Using the spin of an open shell in a 2-RDM bound: 3 electrons in 6 orbitals of BeN at 1.80 Å

BeN, with its nuclei 1.80 Å apart along z. We keep 3 electrons in 6 localized ROHF/cc-pVDZ orbitals of the doublet, and freeze the other 8. Filled in the mean field: 1 = σ(Be–N). Half filled: 2 = py(N). Empty: 3 = py(Be), 4 = πx*(Be–N), 5 = pz(Be), 6 = σ*(Be–N).

H = Σ h_pq E_pq + ½ Σ (pq|rs)(E_pq E_rs − δ_qr E_ps), where E_pq = a_p†a_q + b_p†b_q, and a and b annihilate up and down electrons. Our bounds are for this finite model, defined by these rounded integrals, with h_pq = h_qp, (pq|rs) = (qp|rs) = (rs|pq) and all others zero. All energies are in millihartree.
h11 = −1251, h22 = −1230, h33 = −773, h44 = −818, h55 = −738, h66 = −998, h15 = −96, h16 = 212, h23 = 49, h56 = 101
(11|11) = 422, (11|22) = 406, (11|33) = 338, (11|44) = 343, (11|55) = 340, (11|66) = 424, (22|22) = 635, (22|33) = 285, (22|44) = 299, (22|55) = 271, (22|66) = 510, (33|33) = 359, (33|44) = 320, (33|55) = 330, (33|66) = 307, (44|44) = 353, (44|55) = 327, (44|66) = 324, (55|55) = 380, (55|66) = 301, (66|66) = 514
(12|12) = 25, (13|13) = 44, (14|14) = 40, (15|15) = 48, (16|16) = 125, (23|23) = 38, (24|24) = 6, (25|25) = 8, (26|26) = 25, (34|34) = 17, (35|35) = 19, (36|36) = 32, (45|45) = 19, (46|46) = 32, (56|56) = 20
(11|15) = 46, (11|16) = −56, (11|23) = −17, (11|56) = 27, (22|15) = 50, (22|16) = −164, (22|23) = −104, (22|56) = 40, (33|15) = 10, (33|16) = 29, (33|23) = 16, (33|56) = 2, (44|15) = 12, (44|16) = 13, (44|23) = 2, (44|56) = 5, (55|15) = −11, (55|16) = 25, (55|23) = 11, (55|56) = −11, (66|15) = 39, (66|16) = −142, (66|23) = −63, (66|56) = 35
(12|13) = 14, (12|25) = 2, (12|26) = −15, (12|35) = 6, (12|36) = 18, (13|25) = 6, (13|26) = 10, (13|35) = −3, (13|36) = 34, (14|45) = −4, (14|46) = 30, (15|16) = −16, (15|23) = −3, (15|56) = 22, (16|23) = 56, (16|56) = −21, (23|56) = −7, (24|34) = 2, (25|26) = 4, (25|35) = 2, (25|36) = 3, (26|35) = −2, (26|36) = −2, (35|36) = −3, (45|46) = −2

How cheaply can we narrow the window on the energy E of the lowest doublet, and how much comes from its spin alone? The variational 2-RDM (two-electron reduced density matrix) lower bound, or bootstrap, is a semidefinite program. Its unknowns are the one- and two-body moments (expectation values), and it minimizes ⟨H⟩ under conditions that the true state meets. The moments that it finds, the minimizer, need not be those of any state. They can be taken real, and averaged over spin rotations and the changes of orbitals' signs that leave H unchanged. For an open shell, averaging over rotations makes the program smaller but the bound weaker. We start with the sum rules ⟨N⟩ = 3, ⟨E_pq N⟩ = 3⟨E_pq⟩ and ⟨S²⟩ = ¾, and with ⟨O†O⟩ ≥ 0 for every O that removes two electrons (the P condition), adds two (Q) or moves one (G). Our plan from the start is to take the state with Sz = S in place of the average over rotations. In the first step we compare that with some cheap conditions, and then we set a target for the gap. At each later step we try further conditions, going on to larger ones, up to a limit, if none gains much. We shortlist them by their results, and from that list keep the cheapest that meets the target, or else the cheapest that gains at least nine tenths as much as the best.

For orbital 1, say, α1 = a1†a1, β1 = b1†b1, α1′ = 1 − α1, n1 = E11, q1 = n1 − 1, S1 is its spin, and z1 and s1 project on zero and single occupation. A configuration lists the number of electrons in each orbital. The upper bound comes from a trial state, here the lowest doublet eigenvector, at −2567.963. Its main configurations, with their weights rounded down, are 210000 90.6%, 010002 2.8%, 010011 1.4%, 101001 1.4%, 110001 0.84%, 110010 0.79%. Numbers are computed in floating point unless they are called proved. Proved bounds are rounded outwards. Unproved energies and gains can be off by 1 in their last digit, as we round them so that they add up. Working uses the printed numbers, an expectation value given without working uses the unrounded moments, and a 0 may be a small number rounded.

Step 1. P, Q and G give −2573.135, which leaves a gap of 5.172. We show a few of the moments, rounded, in units of 10⁻⁴. We mostly pick ones that differ a lot from the trial state's, or that a test below depends on.
moment | meaning | trial state | minimizer
q2 | excess electrons in py(N) | −215 | −571
s2 | py(N) singly occupied | 9778 | 9419
z1 | σ(Be–N) empty | 556 | 684
S1·S6 | spin correlation of σ(Be–N) and σ*(Be–N) | −78 | −138
S2·S5 | spin correlation of py(N) and pz(Be) | −72 | 12
S2·S6 | spin correlation of py(N) and σ*(Be–N) | −14 | 55
E61 | an electron from σ(Be–N) to σ*(Be–N) | −407 | −451
Against the trial state, the minimizer changes the terms of H that move no electrons by +13.82. Among the others, it saves most on moving an electron from σ(Be–N) to σ*(Be–N) (−6.97), then two electrons from σ(Be–N) and py(N) to py(Be) and σ*(Be–N) (−2.78), then an electron from pz(Be) to σ*(Be–N) (−2.78).

In this step we search separately for inequalities that involve the total spin, and reserve up to two numbered tests for them, even if other kinds of test promise more. To find the other numbered tests, we scan thousands of simple inequalities and equations at the minimizer, and pick a few that it breaks, favouring short ones with a large estimated gain.

(1) While py(N) holds one electron, the other orbitals have spin 0 or 1, to make ½ in all. Then S2·S = ½(S² + S2² − (S − S2)²) is ¾ or −¼. So S2·S ≤ ¾ s2.
⟨S2·S⟩ = ⟨¾ s2 + S1·S2 + S2·S3 + S2·S4 + S2·S5 + S2·S6⟩ = ¾(9419) + (−5) + (−40) + 0 + 12 + 55 ≈ 7086
⟨¾ s2 − S2·S⟩ = ¾(9419) − 7086 = −21.75, which is impossible. The trial state gives 131. Mixing in 21.75/152.75 ≈ 14% of the trial state would repair it, so alone it can close at most that much of the gap.

(2) Let T = S2 + S3, the spin of py(N) and py(Be), and R = S − T. They must couple to spin ½, so T·S = ½(S² + T² − R²) is 0 if T² = 0, and otherwise has these ranges: T² = ¾, −¼ to ¾; T² = 2, −½ to 1. So T² − T·S ≥ 0.
⟨T·R⟩ = ⟨S1·S2 + S2·S4 + S2·S5 + S2·S6 + S1·S3 + S3·S4 + S3·S5 + S3·S6⟩ = −5 + 0 + 12 + 55 + 37 + 0 + 3 + (−52) = 50
With T·S = T² + T·R, ⟨T² − T·S⟩ = ⟨−T·R⟩ = −50, which is impossible. The trial state gives 144. So alone it can close at most 50/194 ≈ 26% of the gap.

(3) W = S1·S6 − S1·S3 vanishes unless σ(Be–N) has an unpaired electron. If only orbital 6 has one too, W ≥ −¾, and if only 3 has, W ≥ −¼. If both have, W is 0 in the quartet and ±½√3 in the doublets. So, rounding down, W ≥ −⅞ s1.
⟨⅞ s1 + S1·S6 − S1·S3⟩ = ⅞(162) + (−138) − 37 ≈ −33, which is impossible. The trial state gives 170.

Erdahl's T1 condition is ⟨O†O + OO†⟩ ≥ 0 for any sum O of products of three annihilators. The three-body terms cancel. T2 is like T1, but for products of a creator followed by two annihilators. Braces limit O to some orbitals. Three sets in braces give the orbitals for each of O's three factors. Doublet or quartet limits O to that spin. We can ask that a few orbitals have a positive reduced density matrix, with only the electron numbers and spins that the other orbitals can complete. Its higher moments are new unknowns, shared with any other condition on those orbitals.
A condition's cost is its number of Lagrange multipliers: one for an equation or inequality, and r(r + 1)/2 for each spin block with r rows, which makes 2034 for P, Q and G. Its least eigenvalue is that of its matrix at the current minimizer, in the moments' units, with a row for each distinct product of operators. Its gain is the rise in the bound when we add it and solve again. A density matrix has a row for each allowed state. Higher moments are chosen to make the least eigenvalue as large as possible, even where kept conditions share them.
Instead of averaging over rotations, we can take the member |ψ⟩ of the multiplet with Sz = S. Its up and down moments are then separate unknowns, the sum rules say that N↑ − 2, N↓ − 1 and S₊ = Σ a_p†b_p annihilate it, and each block has one change in Sz instead of one spin.
To search for good orbitals for a type of condition, we estimate the gains of many choices, solve with up to three of the most promising, and list the best. Other candidates may just take the orbitals of a numbered test. In all we solve with 15 conditions, and list 10.
condition | cost | least eigenvalue | gain
(1) alone | 1 | – | 0.016
(2) alone | 1 | – | 0.064
(1) for every choice of orbitals | 6 | – | 0.016
(2) for every choice of orbitals | 15 | – | 0.064
(3) for every choice of orbitals | 120 | – | 0.057
quartet T1 | 210 | 26 | 0.000
density matrix of {1,2,3,6} | 297 | −19 | 3.475
T2 on {1,5,6}†{2,3}{1,5,6} | 837 | −230 | 1.868
T1 on {1,2,3,5,6} | 875 | −173 | 1.381
P, Q and G for Sz = S | 5772 | – | 4.116
Taking Sz = S gains most in this table, but we put a low cap on the others' cost. Adding all of T1 instead would gain 1.789 at a cost of 2695. As planned, we take Sz = S from now on, and the gap falls to 1.056. We set a target of 0.2.

Step 2. The unit is now 10⁻⁵.
moment | meaning | trial state | minimizer
q2 | excess electrons in py(N) | −2152 | −3200
s2 | py(N) singly occupied | 97777 | 96692
α2 − β2 | spin density of py(N) | 96035 | 94963
α3 − β3 | spin density of py(Be) | 2050 | 2536
E61 | an electron from σ(Be–N) to σ*(Be–N) | −4066 | −4387

The negative eigenvalues of the whole T1 matrix, over spin orbitals, add up to −674 in those units, with most weight on products of the orbitals 266 (26%), 126 (26%), 113 (20%) and 136 (10%). Those of T2 add up to −8196, led by 6†13 (7%), 1†26 (6%), 6†16 (5%) and 1†12 (4%).

(4) This tests the amplitude for moving an electron from py(N) to py(Be) with the T2 operators u = b3†a2a3, v = b2†a2a3 and w = b5†a3a5, writing (u,v) for ⟨u†v + vu†⟩.
(u,u) = ⟨α2α3β3′ + α2′α3′β3⟩ = ⟨β3 + α2α3 − α2β3 − α3β3⟩ = 356 + 186 − 269 − 256 = 17
(v,v) = ⟨α2β2′α3 + α2′β2α3′⟩ = ⟨β2 − α2β2 + α2α3 − β2α3⟩ = 918 − 54 + 186 − 53 = 997
(w,w) = ⟨α3α5β5′ + α3′α5′β5⟩ = ⟨β5 + α3α5 − α3β5 − α5β5⟩ = 2093 + 76 − 60 − 792 = 1317
(u,v) = ⟨b3†b2 − b3†b2α2 − b3†b2α3⟩ = −104 − 112 − 94 = −310
(u,w) = ⟨a5†b3†b5a2⟩ = 34
(v,w) = ⟨a2†b5†b2a5⟩ = 472
For O = 5u + 2v − w, (O,O) = 25(17) + 4(997) + 1317 + 20(−310) − 10(34) − 4(472) = −2698, which is impossible. The trial state gives 452.

(5) In a doublet, the spins of py(N) and py(Be) are correlated equally along every axis, since 3 S2z S3z − S2·S3 has spin 2, which can't couple ½ to ½.
⟨3 S2z S3z − S2·S3⟩ = ⟨½ α2α3 − ½ β2α3 − ½ α2β3 + a2†b3†b2a3 + ½ β2β3⟩ = ½(186) − ½(53) − ½(269) + 12 + ½(0) = −56, which is impossible.

T2′ extends T2 by letting each of its two squares add its own single annihilators, on any of the same orbitals, to O. Spin-resolved P, Q and G count only the part of O|ψ⟩ whose spin equals its Sz = M ≥ 0. With O′ = [S₊, O] and O″ = [S₊, O′], its squared norm is ⟨O†O⟩ − ⟨O′†O′⟩/(2M + 2) + ⟨O″†O″⟩/(2(2M + 2)(2M + 3)). The quadrupole sum rules say that all two-body operators of spin 2 have zero expectation in a doublet.
We solve with 11 conditions, and list 9.
condition | cost | least eigenvalue | gain
(4) with any coefficients | 6 | −95 | 0.046
T1 on {1,2,6} | 92 | −133 | 0.027
quadrupole sum rules | 120 | – | 0.134
density matrices of {1,3,6}, {2,3,4}, {2,3,5} and {2,3,6} | 400 | – | 0.113
spin-resolved Q | 786 | 175 | 0.000
spin-resolved P | 786 | 0 | 0.000
T2 on {1,5,6}†{2}{1,5,6} | 846 | −336 | 0.347
T2′ on {5,6}†{1,6}{2,3} | 1262 | −117 | 0.169
spin-resolved G | 3294 | −67 | 0.121
We keep T2 on {1,5,6}†{2}{1,5,6}, and the gap falls to 0.709.

Step 3.
moment | meaning | trial state | minimizer
s2 | py(N) singly occupied | 97777 | 96974
α2 − β2 | spin density of py(N) | 96035 | 95252
α5 − β5 | spin density of pz(Be) | −282 | −25
S3·S4 | spin correlation of py(Be) and πx*(Be–N) | 0 | 10
E61E32 | electrons from σ(Be–N) to σ*(Be–N) and from py(N) to py(Be) | −15421 | −16759

The negative eigenvalues of T1 add up to −321, led by 126 (42%), 136 (15%), 266 (14%) and 125 (8%). Those of T2 add up to −5452, led by 6†16 (5%), 1†12 (5%), 6†36 (4%) and 1†16 (4%).

(6) X = α3 + β4 − α4 takes integer values, so X(X − 1) ≥ 0.
⟨½X(X − 1)⟩ = ⟨α4 − α3α4 + α3β4 − α4β4⟩ = 216 − 43 + 2 − 211 = −36, which is impossible. The trial state gives 0.

(7) In a doublet, the spins of σ(Be–N) and py(N) are correlated equally along every axis, since S1·S2 − 3 S1z S2z has spin 2, which can't couple ½ to ½.
⟨S1·S2 − 3 S1z S2z⟩ = ⟨½ α1′α2 − ½ β1′α2 − ½ α1′β2 − a1†b2†b1a2 + ½ β1′β2⟩ = ½(5703) − ½(6078) − ½(79) − 293 + ½(932) = −54, which is impossible.

We solve with 18 conditions, and list 12. From a long list like this one we also drop some at random, but never the best of all.
condition | cost | least eigenvalue | gain
(6) alone | 1 | – | 0.009
density matrix of {3,4} | 21 | – | 0.009
quadrupole sum rules | 120 | – | 0.096
T2 on {2,3,6}†{2}{3,5} | 384 | −61 | 0.016
T1 on {1,2,5,6} | 620 | −77 | 0.039
spin-resolved P | 786 | 0 | 0.000
spin-resolved Q | 786 | 142 | 0.000
T2′ on {2,3,5,6}†{2}{3,5} | 1128 | −71 | 0.024
T2′ on {5,6}†{1,6}{2,3} | 1262 | −79 | 0.073
T2 on {1,5,6}†{1,6}{2,3} | 1488 | −186 | 0.472
T1 on {1,2,3,5,6} | 2660 | −242 | 0.370
spin-resolved G | 3294 | −29 | 0.066
We keep T2 on {1,5,6}†{1,6}{2,3}, and the gap falls to 0.237.

Step 4.
moment | meaning | trial state | minimizer
s2 | py(N) singly occupied | 97777 | 97243
α2 − β2 | spin density of py(N) | 96035 | 95417
α6 − β6 | spin density of σ*(Be–N) | 519 | 748
S2·S3 | spin correlation of py(N) and py(Be) | 0 | −74
E61 | an electron from σ(Be–N) to σ*(Be–N) | −4066 | −4317
Against the trial state, the minimizer changes the terms of H that move no electrons by +1.846. Among the others, it saves most on moving an electron from σ(Be–N) to σ*(Be–N) (−0.812), then an electron from pz(Be) to σ*(Be–N) (−0.682), then two electrons from σ(Be–N) and py(N) to py(Be) and σ*(Be–N) (−0.267).

The negative eigenvalues of T1 add up to −180, led by 126 (43%), 113 (14%), 266 (11%) and 123 (10%). Those of T2 add up to −2720, led by 6†16 (6%), 6†13 (6%), 1†16 (5%) and 3†16 (5%).

(8) This tests the amplitude for moving an electron from py(N) to py(Be) with the T2 operators u = b3†a2a3, v = b2†a2a3, w = b5†a2a5 and x = b6†a2a5.
(u,u) = ⟨α2α3β3′ + α2′α3′β3⟩ = ⟨β3 + α2α3 − α2β3 − α3β3⟩ = 49
(v,v) = ⟨α2β2′α3 + α2′β2α3′⟩ = ⟨β2 − α2β2 + α2α3 − β2α3⟩ = 1071
(w,w) = ⟨α2α5β5′ + α2′α5′β5⟩ = ⟨β5 + α2α5 − α2β5 − α5β5⟩ = 737
(x,x) = ⟨α2α5β6′ + α2′α5′β6⟩ = ⟨β6 + α2α5 − α2β6 − α5β6⟩ = 1730
(u,v) = ⟨b3†b2 − b3†b2α2 − b3†b2α3⟩ = −318
(u,w) = ⟨−a3†b5†b3a5⟩ = 1
(u,x) = ⟨−a3†b6†b3a5⟩ = 11
(v,w) = ⟨−a3†b5†b2a5⟩ = 128
(v,x) = ⟨−a3†b6†b2a5⟩ = −557
(w,x) = ⟨b6†b5 − b6†b5α2 − b6†b5α5⟩ = 465
For O = 5u + 2v − w + x, (O,O) = 25(49) + 4(1071) + 737 + 1730 + 20(−318) − 10(1) + 10(11) − 4(128) + 4(−557) − 2(465) = −1954, which is impossible. The trial state gives 206.

We solve with 14 conditions, and list 11.
condition | cost | least eigenvalue | gain
(8) alone | 1 | – | 0.050
quadrupole sum rules | 120 | – | 0.137
density matrices of all pairs | 315 | – | 0.020
T1 on {1,2,5,6} | 620 | −54 | 0.026
T2 on {2,3,5,6}†{2}{3,5} | 672 | −66 | 0.051
spin-resolved Q | 786 | 130 | 0.000
spin-resolved P | 786 | 0 | 0.000
T2′ on {1,2,3,6}†{3}{2,5} | 1262 | −74 | 0.062
T1 on {1,2,3,5,6} | 2660 | −130 | 0.142
spin-resolved G | 3294 | −36 | 0.057
T2 on {1,5,6}†{2,3}{1,5,6} | 3312 | −139 | 0.225
The last addition has raised the gain of the quadrupole sum rules from 0.096 to 0.137. We keep (8) alone, and the gap falls to 0.187.

That meets the target. All three spin-resolved conditions and the quadrupole sum rules, in place of our additions, would leave 0.807. Leaving out each addition in turn would lose 0.000, 0.500 and 0.050. So T2 on {1,5,6}†{2}{1,5,6}, the costliest that the target can spare, could now be dropped, which would save 846 and leave a gap of 0.187. For comparison, P, Q and G for Sz = S would leave 0.390 with all of T1 at a cost of 8610, or 0.000 with all of T2′ at a cost of 109632.

For the conditions that we kept, the Lagrange multipliers write H as a constant plus terms with nonnegative expectation values (a sum-of-squares certificate, too long to print). Rounding them and the trial state, checking in exact arithmetic and rounding the result outwards proves −2568.151 ≤ E ≤ −2567.962.
Evaluating the certificate in the trial state shows where the remaining gap is, rounded so as to add up: 0.031 in P, 0.106 in G, 0.041 in T2 on {1,5,6}†{1,6}{2,3} and 0.009 in (8). The other conditions have under 0.001 each.